Ternary alloy on the diamond lattice: how to share the energy among clusters

The infinite diamond lattice has sites (0,0,0), (1,1,1), repeated with periods (2,2,0), (2,0,2) and (0,2,2), with metric R² = x² + y² + z². Each site holds an atom X, Y or Z. An X or Y has the energy −μ, and a pair of them has V, labelled by its symmetry class and species. Z has no energy.

class | R² | example | pairs per site
1 | 3 | (0,0,0) to (1,1,1) | 2

Bound the ground-state energy per site, E₀, for (V₁_XX, V₁_YY, V₁_XY, μ_X, μ_Y) = (6, 5, −4, 8, 1), (10, 5, 2, 6, 13) and (4, 4, 2, 8, 5).

With θ and P the fractions of sites and of ordered pairs that hold those species, the energy per site is E = 2V₁_XX P₁_XX + 2V₁_YY P₁_YY + 4V₁_XY P₁_XY − μ_X θ_X − μ_Y θ_Y. If a cluster's energy ε averages to E over its symmetry images, then E₀ ≥ min ε. Equal shares divide each coefficient by the number of such terms in the cluster. Optimized shares, from a linear program, move weight between terms that are congruent under the lattice's symmetries. Consistent marginals also allow differences of congruent products that are not in H, which average to zero too. Every bound is checked exactly on all states. The clusters need not be nested, and a site's letter also stands for its value.

sites | cluster | terms in θ_X, θ_Y, P₁_XX, P₁_YY, P₁_XY | states up to symmetry
5 | a (0,0,0), b (2,2,0), c (1,1,1), d (2,0,2), e (0,2,2) | 5, 5, 4, 4, 8 | 45
6 | a (1,−1,−1), b (2,−2,0), c (0,0,0), d (3,−1,1), e (1,1,1), f (2,0,2) | 6, 6, 6, 6, 12 | 92

For (6, 5, −4, 8, 1), take species Y where x ≡ 1 mod 2; otherwise species X (2-site cell). Its moments (θ_X, θ_Y, P₁_XX, P₁_YY, P₁_XY) are (1/2, 1/2, 0, 0, 1/2), so E₀ ≤ −25/2. The table gives a lowest state of each cluster under equal shares, and its lower bounds. Gaps, in brackets, are relative to the ordering energy (a uniformly random configuration’s energy minus this one’s), −7/3 + 25/2 = 61/6. Consistent marginals gain nothing over optimized shares on these clusters. An entry “same” repeats the bound to its left.

sites | lowest state | equal | optimized
5 | XXYXX | −73/5 (21%) | −25/2
6 | XYYXXY | −25/2 | same

So E₀ = −25/2. On 5 sites equal shares pick XXYXX, which, averaged over the cluster's symmetries, gives ⟨aˣcʸ⟩ = 1 but ⟨aʸcˣ⟩ = 0 (aˣ is 1 if a holds X, and otherwise 0), although these are congruent.

For (10, 5, 2, 6, 13), take species Y where x ≡ 1 mod 2; otherwise species Z (2-site cell). Its moments are (0, 1/2, 0, 0, 0), so E₀ ≤ −13/2. Gaps, in brackets, are relative to the ordering energy, −19/9 + 13/2 = 79/18. Consistent marginals gain nothing over optimized shares on these clusters.

sites | lowest state | equal | optimized
5 | YYZYY | −52/5 (89%) | −13/2
6 | ZYYZZY | −13/2 | same

So E₀ = −13/2. On 5 sites equal shares pick YYZYY, which gives ⟨cʸ⟩ = 0 but ⟨aʸ⟩ = 1.

For (4, 4, 2, 8, 5), take species X where x ≡ 0 mod 2; otherwise species Z (2-site cell). Its moments are (1/2, 0, 0, 0, 0), so E₀ ≤ −4. Gaps, in brackets, are relative to the ordering energy, −5/3 + 4 = 7/3. Consistent marginals gain nothing over optimized shares on these clusters.

sites | lowest state | equal | optimized
5 | XXZXX | −32/5 (103%) | −4
6 | ZXXZZX | −4 | same

So E₀ = −4. On 5 sites equal shares pick XXZXX, which gives ⟨cˣ⟩ = 0 but ⟨aˣ⟩ = 1.

The linear programs took 0.06 s on 5 sites and 0.05 s on 6 sites.